Testing whether energies add for a quartic potential on the line

A particle on the line has H = −d²/dx² + V with V = x⁴/4 + 2|x|³ + x²/4 (ħ²/2m = 1). E₀ is its lowest energy. The ground state has no node, so work among even states. By symmetry all formulas are written for x > 0. Let e₁ and e₂ be the corresponding energies with V replaced by V₁ = x⁴/4 and by V₂ = 2x³ + x²/4. Prove or refute the claim E₀ ≥ e₁ + e₂.

Bounds are rounded outwards (lower ones down, upper ones up). Percentages and bounds on e₁ + e₂ come from the rounded numbers as printed.

Adding the two Hamiltonians counts the kinetic energy twice, so the claim is not automatic. For real W(x), integrating ‖ψ′ + Wψ‖² by parts gives H = A†A + U, with A = d/dx + W and U = V + W′ − W² (W(0) = 0 leaves no boundary term). As A†A ≥ 0, H ≥ inf U, and a number lies under U if the difference can be written with no negative term.

For V₁. With W = ax, U = x⁴/4 − a²x² + a, and inf U is largest near a = 0.630. For W = 2x/3,
  W′ = 2/3 and W² = 4x²/9
  U = x⁴/4 − 4x²/9 + 2/3
  U − 38/81 = x⁴/4 − 4x²/9 + 16/81 = (1/4)(x² − 8/9)² ≥ 0
so e₁ ≥ 38/81 > 0.46.

For V₂. With W = ax, U = 2x³ + (1/4 − a²)x² + a, and inf U is largest near a = 1.42. For W = 3x/2,
  W′ = 3/2 and W² = 9x²/4
  U = 2x³ − 2x² + 3/2
  U − 65/54 = 2x³ − 2x² + 8/27 = (x − 2/3)²(2x + 2/3) ≥ 0
so e₂ ≥ 65/54 > 1.20.

For V. The state ψ = e^(−a²x²/2) has ⟨xⁿ⁺²⟩/⟨xⁿ⟩ = (n + 1)/(2a²) and ⟨x⟩ = 1/(√π·a), and kinetic energy a²/2. So ⟨H⟩ = a²/2 + 3/(16a⁴) + 2/(√π·a³) + 1/(8a²), which has a minimum near a = 1.34, and a = 4/3 gives E₀ ≤ 8/9 + 243/4096 + 27/(32√π) + 9/128 < 1.50.

So E₀ ≤ 1.50 < 1.66 ≤ e₁ + e₂, and the claim is false. Numerically (uncertified) e₁ ≈ 0.668, e₂ ≈ 1.426 and E₀ ≈ 1.486, so the sum is off by 41% of the zero-point energy.